Bounds on the spin states of a ligand-bridged pair of ions of spin 1/2 and 3/2, with an extra electron

The cluster has five orbitals and seven electrons, with model parameters in eV:
- ion A: orbital d₁ at ε = −3; U = 5
- ligand L: orbital p at ε = 0; no interaction
- ion B: orbitals d₁, d₂ and d₃ at ε = −9.8; U = 5, J = 0.8
Each atom has Σ εᵢnᵢ + U Σ nᵢ↑nᵢ↓, plus Kanamori's (U − 5J/2)nᵢnⱼ − 2J Sᵢ·Sⱼ + J(c†ᵢ↑c†ᵢ↓cⱼ↓cⱼ↑ + h.c.) for each pair of its orbitals. The hopping −t Σσ (c†ᵢσ cⱼσ + h.c.) has t = 1 for A(d₁)–L(p) and B(d₁)–L(p).

E(S) is this finite model's lowest energy with total spin S, measured from −22.6 eV, the rounded minimum without hopping. Which spin is lowest, and how much of the Hilbert space does a proof need?

Bounds are rounded outwards (lower ones down, upper ones up, after a tiny safety margin that can shift even round values). Unless stated otherwise, differences and percentages come from the printed numbers, and those marked ≤ are rounded up.

Write n(s) for an atom with n electrons and spin s. The atomic multiplets used below are
- A: 0(0) at 0; 1(1/2) at −3; 2(0) at −1
- L: 0 for any filling
- B: 3(3/2) at −21.6; 3(1/2) at −19.2 and −17.6; 4(1) at −19.6; 4(0) at −18; 5(1/2) at −15

Sort the states of spin S into classes by the multiplet on each atom. If a state's parts have lengths xₖ, then ⟨H⟩ ≥ Σ fₖxₖ² − 2Σ τₖₗxₖxₗ, where fₖ is class k's atomic energy and τₖₗ, for l < k, is the norm of the hopping between two classes. So this comparison matrix's lowest eigenvalue bounds E(S) from below. H also conserves the parity of the electron count in each of {A(d₁), L(p), B(d₁)}, B(d₂) and B(d₃), so each parity sector can have its own matrix, and E(S) is at least the least of their bounds. Numerically a lowest state lies in (even, odd, even) for S = 1/2 and (odd, odd, odd) for S = 3/2. There the matrix has nine classes for S = 1/2 and three classes for S = 3/2.

class | A L B | f | τ to earlier rows, S = 1/2 | τ to earlier rows, S = 3/2 | x² at the bound, S = 3/2 | true weight
1 | 1(1/2) 2(0) 4(1) | 0 | – | – | 0.395 | 0.395
2 | 2(0) 2(0) 3(3/2) | 0 | no such state | – | 0.394 | 0.394
3 | 1(1/2) 2(0) 4(0) | 1.6 | – | no such state | – | –
4 | 2(0) 1(1/2) 4(1) | 2 | 1.00 to 1 | 1.00 to 1, 1.00 to 2 | 0.211 | 0.211
5 | 2(0) 2(0) 3(1/2) | 2.4 | 0.866 to 4 | no such state | – | –
6 | 2(0) 1(1/2) 4(0) | 3.6 | 1.00 to 3, 0.500 to 5 | no such state | – | –
7 | 2(0) 2(0) 3(1/2) | 4 | 0.866 to 4, 0.500 to 6 | no such state | – | –
8 | 1(1/2) 1(1/2) 5(1/2) | 4.6 | 1.00 to 1, 1.00 to 3 | no such state | – | –
9 | 2(0) 0(0) 5(1/2) | 6.6 | 1.22 to 4, 0.707 to 6, 1.41 to 8 | no such state | – | –
10 | 0(0) 2(0) 5(1/2) | 7.6 | 1.41 to 8 | no such state | – | –

With their entries unrounded, the matrices' lowest eigenvalues are at least −0.76635 and −0.73206. Next, keep all states below a cut in f. Alone they give an upper bound. Keeping their coupling to the rest, whose own block is replaced by floors from its comparison matrix, gives a lower bound. For S = 3/2 the cuts keep 4, 7, 10 and 10 of 10 states. The last row is a verified diagonalization, and the others took 0.1 s in all.

method | E(1/2) | E(3/2)
classes by charge alone | ≥ −0.9625 | ≥ −0.8148
classes by multiplet | ≥ −0.8321 | ≥ −0.8148
classes by multiplet and parity | ≥ −0.7664 | ≥ −0.7321
cut at 1 eV | [−0.767, 0.001] | [−0.733, 0.001]
cut at 3 eV | [−0.767, −0.471] | [−0.7321, −0.7320]
cut at 6 eV | [−0.7291, −0.6416] | [−0.7321, −0.7320]
cut at 10 eV | [−0.7291, −0.7290] | [−0.7321, −0.7320]
all states | [−0.72906, −0.72905] | [−0.73206, −0.73205]

For S = 3/2 the multiplet bound in the sector shown is tight to 10⁻⁶ eV before rounding. The ground state is a quartet, and the doublet is 2.99 to 3.01 meV higher. Given its upper bound, the rows down to the cut at 6 eV already exclude the other spin shown. Comparing the bounds by multiplet and parity with each other would wrongly favour S = 1/2.

With every hopping scaled, the bound by multiplet and parity and a numerical eigenvector give these brackets.

factor | E(1/2) | E(3/2) | width/|E(3/2)|
0.25 | [−0.04515, −0.04497] | [−0.06067, −0.06066] | ≤0.02%
0.5 | [−0.1840, −0.1812] | [−0.22475, −0.22474] | ≤0.01%
1.5 | [−1.716, −1.593] | [−1.34521, −1.34520] | ≤0.01%
2 | [−2.893, −2.668] | [−2.00001, −1.99999] | ≤0.01%